The transverse-field Ising model on an 8-site fragment of the face-centred cubic lattice, at Γ = 1

With Pauli matrices on 8 sites, H = C − Γ Σ Xᵢ and C = Σ J ZᵢZⱼ over 14 bonds:
J = 2 on 1–2, 1–3, 2–3, 4–7, 5–7
J = 1 on 3–4, 3–5, 4–5
J = −1 on 1–4, 2–5, 3–7, 4–6, 5–6, 7–8
Bound the lowest energy E₀.

Bounds are rounded outwards (lower ones down, upper ones up), and the values g(b) are rounded down before they are summed. Errors come from the printed bounds.

C is least, −13, in 2 configurations, such as {1,2,4,5,6} down, which frustrates 1–2, 4–5. So −13 − 8×1 = −21 ≤ E₀ ≤ −13. Give each site half of its bonds' energy, of size at most ½Σ|J|. Xᵢ anticommutes with that, so E₀ ≥ −√(1² + 0.5²) − √(1² + 1²) − 2×√(1² + 2.5²) − 3×√(1² + 3²) − √(1² + 3.5²) ≥ −21.045. That ignores frustration. Sharing out only 0.35C, and bounding the rest by C's minimum, E₀ ≥ −0.65×13 − √(1² + 0.175²) − √(1² + 0.35²) − 2×√(1² + 0.875²) − 3×√(1² + 1.05²) − √(1² + 1.225²) ≥ −19.114.

No off-diagonal element is positive, so E₀ ≥ min Hψ/ψ over configurations, for any ψ > 0 (Barta). Take ψ = r^(C/2) with r = 0.724. If flipping site i raises C by 2bᵢ, then Hψ/ψ = Σ g(bᵢ) with g(b) = −b/2 − 0.724ᵇ, which is at least −3.605 at b = 7, −3.145 at 6, −2.699 at 5, −2.275 at 4, −1.88 at 3, −1.525 at 2, −1.224 at 1, −1 at 0, −0.882 at −1, −0.908 at −2, −1.136 at −3, −1.64 at −4, −2.527 at −5, −3.944 at −6, −6.091 at −7. The worst configuration at each value of C:
C | configurations | down spins of the worst | Hψ/ψ
−13 | 2 | {1,2,4,5,6} | g(7) + g(6) + 2g(4) + g(2) + 3g(1) ≥ −16.497
−11 | 6 | {3,7} | g(7) + 3g(4) + g(2) + 2g(1) + g(−1) ≥ −15.285
−9 | 6 | {1,2,4,5} | g(7) + g(6) + 2g(2) + 3g(1) + g(−2) ≥ −14.38
−7 | 14 | {1,4,5} | g(6) + g(5) + g(3) + g(2) + g(1) + g(0) + g(−1) + g(−2) ≥ −13.263
−5 | 32 | {1,2,4,6} | g(6) + g(5) + g(2) + 2g(1) + g(0) + g(−1) + g(−4) ≥ −13.339
−3 | 40 | {3,4,7} | g(6) + g(5) + g(1) + 2g(0) + 2g(−1) + g(−4) ≥ −12.472
−1 | 38 | {4,5,6} | g(6) + 3g(2) + g(1) + g(−1) + 2g(−5) ≥ −14.88
1 | 28 | {1…6} | g(4) + 3g(2) + g(1) + 2g(−3) + g(−7) ≥ −16.437
3 | 26 | {7} | 4g(2) + g(−1) + 2g(−3) + g(−7) ≥ −15.345
5 | 30 | {1…5} | g(4) + g(1) + 2g(0) + g(−2) + 2g(−3) + g(−7) ≥ −14.77
7 | 18 | {1,2,6} | g(3) + g(1) + 2g(−1) + 2g(−2) + 2g(−6) ≥ −14.572
9 | 6 | {3,4,5,7} | g(3) + 3g(−1) + g(−2) + g(−4) + 2g(−6) ≥ −14.962
11 | 4 | {4,5,6,7} | g(2) + g(−1) + 2g(−2) + g(−3) + 2g(−5) + g(−6) ≥ −14.357
13 | 4 | {1,2,3,6} | g(1) + g(−2) + g(−3) + 3g(−4) + 2g(−5) ≥ −13.242
15 | 2 | {4,5,7} | g(−1) + g(−2) + g(−3) + 2g(−4) + 2g(−5) + g(−6) ≥ −15.204
So Barta's bound is E₀ ≥ −16.497.

The eigenvector certifies −14.89196 ≤ E₀ ≤ −14.89195. It has mean X ≈ 0.43, and weight ≈ 0.56 on the 2 minima of C. Optimized Barta and Rayleigh bounds, with sizes counted after symmetry, and errors from that upper end relative to the 1.89195 that it gains below −13:
  log ψ ∝ C (1 parameter): −16.489 (84%) and −14.572 (17%)
  a weight per bond (9 parameters): −15.252 (19%) and −14.746 (7.7%)
  + ZᵢZⱼ at distance 2 (16 parameters): −15.075 (9.7%) and −14.844 (2.5%)
  + all ZᵢZⱼ (18 parameters): −15.055 (8.6%) and −14.846 (2.4%)
  + any function of each bᵢ (31 parameters, 0.1 s): −14.922 (1.6%) and −14.8867 (0.28%)
Minimizing ⟨H⟩ subject only to ⟨O†O⟩ ≥ 0 needs no enumeration. It gives −15.405 (27%; 60 moments) with O spanned by 1 and single Paulis, −15.215 (17%; 130 moments) with bond ZZ too and −14.8985 (0.35%; 674 moments, 0.4 s) with all bond strings.

The two simple lower bounds at other fields, each retuned, with wC shared out among the sites and the rest bounded by C's minimum:
Γ | w | anticommutation ≥ | r | Barta ≥ | E₀ ≤
0.25 | 0.1 | −14.54 | 0.58 | −13.60 | −13.13
3 | 1 | −31.36 | 0.8596 | −28.49 | −26.36
10 | 1 | −82.60 | 0.9519 | −81.57 | −80.70